Relaxation rate of a facilitated spin chain with additive rates

In equilibrium the sites of an infinite chain independently hold 0 or 1, with probabilities 2/3 and 1/3. Site i is redrawn at a rate equal to the number of the sets {i + 1}, {i + 2} and {i − 2, i − 1} that hold only 1's. Bound the generator's gap Δ.

All bounds are rounded outwards (lower ones down, upper ones up). The percentage width comes from the printed bounds.

Minus the generator is H = Σhᵢ, where hᵢ = g(1 − average over site i), and the rate g depends on the context, which is written with a dot for that site. A site with 11 on its right is always mobile, so that string can spread to free any site, and only constants are invariant.

On 2 free sites (in parentheses) between fixed ones, the slowest blocks of H are
00(00,01,10,11)01 (and 1 more with this spectrum): [[1,−1,0,0], [−2,3,0,−1], [0,0,1,−1], [0,−2,−2,4]]/3, characteristic polynomial x(x − 1)(3x² − 6x + 1), eigenvalues 0, (3 − √6)/3, 1, (3 + √6)/3
00(00,01,10,11)10 (and 1 more with this spectrum): [[2,−1,−1,0], [−2,4,0,−2], [−2,0,3,−1], [0,−4,−2,6]]/3, characteristic polynomial x(x − 1)(3x² − 12x + 10), eigenvalues 0, 1, (6 − √6)/3, (6 + √6)/3
00(01,11)00 (and 1 more with this spectrum): [[1,−1], [−2,2]]/3, eigenvalues 0, 1
01(00,01,10,11)01 (and 1 more with this spectrum): [[1,−1,0,0], [−2,3,0,−1], [0,0,2,−2], [0,−2,−4,6]]/3, characteristic polynomial x(9x³ − 36x² + 35x − 6), eigenvalues 0, 0.217, 1.18, 2.61
01(01,10,11)00: [[1,0,−1], [0,1,−1], [−2,−2,4]]/3, eigenvalues 0, 1/3, 5/3

On 3 free sites, the slowest blocks of H are
01(001,010,011,100,101,110,111)00: [[2,0,−1,0,−1,0,0], [0,1,0,0,0,−1,0], [−2,0,4,0,0,0,−2], [0,0,0,1,0,−1,0], [−2,0,0,0,4,0,−2], [0,−2,0,−2,0,5,−1], [0,0,−4,0,−4,−2,10]]/3, characteristic polynomial x(3x − 1)(3x − 4)(81x⁴ − 594x³ + 1287x² − 894x + 76), eigenvalues 0, 0.0983, 1/3, 1.21, 4/3, …
11(000,001,010,011,100,101,110,111)00: [[1,0,0,0,−1,0,0,0], [0,3,0,−1,0,−2,0,0], [0,0,2,0,0,0,−2,0], [0,−2,0,5,0,0,0,−3], [−2,0,0,0,3,0,−1,0], [0,−4,0,0,0,6,0,−2], [0,0,−4,0,−2,0,7,−1], [0,0,0,−6,0,−4,−2,12]]/3, characteristic polynomial x(243x⁷ − 3159x⁶ + 15444x⁵ − 36324x⁴ + 42921x³ − 23705x² + 4712x − 228), eigenvalues 0, 0.0702, 0.260, 1.18, 1.34, …

Upper bounds. A test function Σₓe^(ikx)uₓ gives Δ ≤ f/S, its Dirichlet form over its variance, per site. Below, [w] is 1 where the string w occurs and 0 elsewhere. For u = [000000] at k = 0, f sums probability × rate × |change|² over one direction of each move that contributes: 00000(1→0)01 64/6561 × 2/3 × 4; 00000(1→0)10 64/6561 × 2/3 × 1; 00000(1→0)11 32/6561 × 4/3 × 1; 10000(1→0)01 32/6561 × 2/3 × 1; 11(1→0)00000 32/6561 × 2/3 × 1. S is the Fourier sum of the covariances at all distances, and both come from unrounded values. The best few distinct bounds from each length of string, with k the best multiple of π/2 or π/3 for each u:
u | mean | covariance at distance 0, 1, … | k | S | f | Δ ≤
[0] | 2/3 | 2/9 | 0 | 2/9 | 14/81 | 7/9
[00] | 4/9 | 20/81, 8/81 | 0 | 4/9 | 56/243 | 14/27
[10] | 2/9 | 14/81, −4/81 | π | 22/81 | 50/243 | 25/33
[000] | 8/27 | 152/729, 80/729, 32/729 | 0 | 376/729 | 112/729 | 14/47
[100] | 4/27 | 92/729, −16/729, −16/729 | π/2 | 124/729 | 56/729 | 14/31
[0000] | 16/81 | 1040/6561, 608/6561, 320/6561, 128/6561 | 0 | 3152/6561 | 224/2187 | 42/197
[00000] | 32/243 | 0.114, 0.0704, 0.0412, 0.0217, … | 0 | 7840/19683 | 448/6561 | 6/35
[000000] | 64/729 | 0.0801, 0.0508, 0.0313, 0.0183, … | 0 | 0.308 | 896/19683 | 0.148
Optimizing u on 2, 3, 7, 9 sites (2, 4, 64, 256 parameters, 0.4 s) gives Δ ≤ 0.513, 0.265, 0.109, 0.0882 at k = 0.

Lower bounds. Let εₘ be the least nonzero level of m consecutive terms with the worst fixed boundary. Terms more than 2 apart commute, so their products are ≥ 0, and ‖h‖ ≤ 3. Squaring the block and adding its translates, as Knabe did, then gives Δ ≥ (mεₘ − 2² × 3)/(m − 2), which no length below makes positive. More flexibly, a semidefinite program makes Σᵢⱼhᵢhⱼ/(m − |i − j|) − γΣhᵢ/m + Y⊗1 − 1⊗Y ≥ 0 on the block, where Y acts on the excited states of m − 1 terms, within each class of strings that they connect. Over all translates Y cancels and only distant products are missing, so H² ≥ γH and Δ ≥ γ.
m | largest matrix | εₘ ≥ | that boundary | unknowns in Y | γ | seconds
3 | 8 | 0.0702 | 11…00 | 83 | fails (≈ −0.49) | 0.04
4 | 16 | 0.0362 | 11…00 | 415 | fails (≈ −0.20) | 0.1
5 | 32 | 0.0233 | 11…00 | 1847 | fails (≈ −0.011) | 3
6 | 64 | 0.0169 | 11…00 | 7783 | 0.00322 | 86
7 | 128 | 0.0132 | 11…00 | – | not run | 0.08
8 | 256 | 0.0109 | 11…00 | – | not run | 0.4

What mattered at m = 6. Each version of that inequality is limited by a worst block state (uncertified), whose products at distance 0, 1, … add up to about the best γ, in units of its energy. With Y = 0 it has 6, 5, 28, 27, 20, 14% of its energy on successive terms, whereas Y forces equal shares.
version | % of its energy in the leading contexts | products by distance | γ
Y = 0 | 11·00: 80, 11·11: 5, 11·10: 4, 10·11: 3, the rest: 8 | 1.193, −0.469, −1.188, 0.078, 0.002, ≈0 | none
no products beyond distance 2 | 00·01: 47, 00·10: 14, 00·11: 11, 10·01: 10, the rest: 18 | 1.169, −0.294, −1.094 | none
full | 11·00: 87, 00·11: 4, 01·11: 2, 10·11: 2, the rest: 5 | 1.1079, −0.5492, −0.6069, 0.0507, 0.0007, 0.0001 | 0.00322

So 0.00322 ≤ Δ ≤ 0.0882, a width of 96% of the upper bound.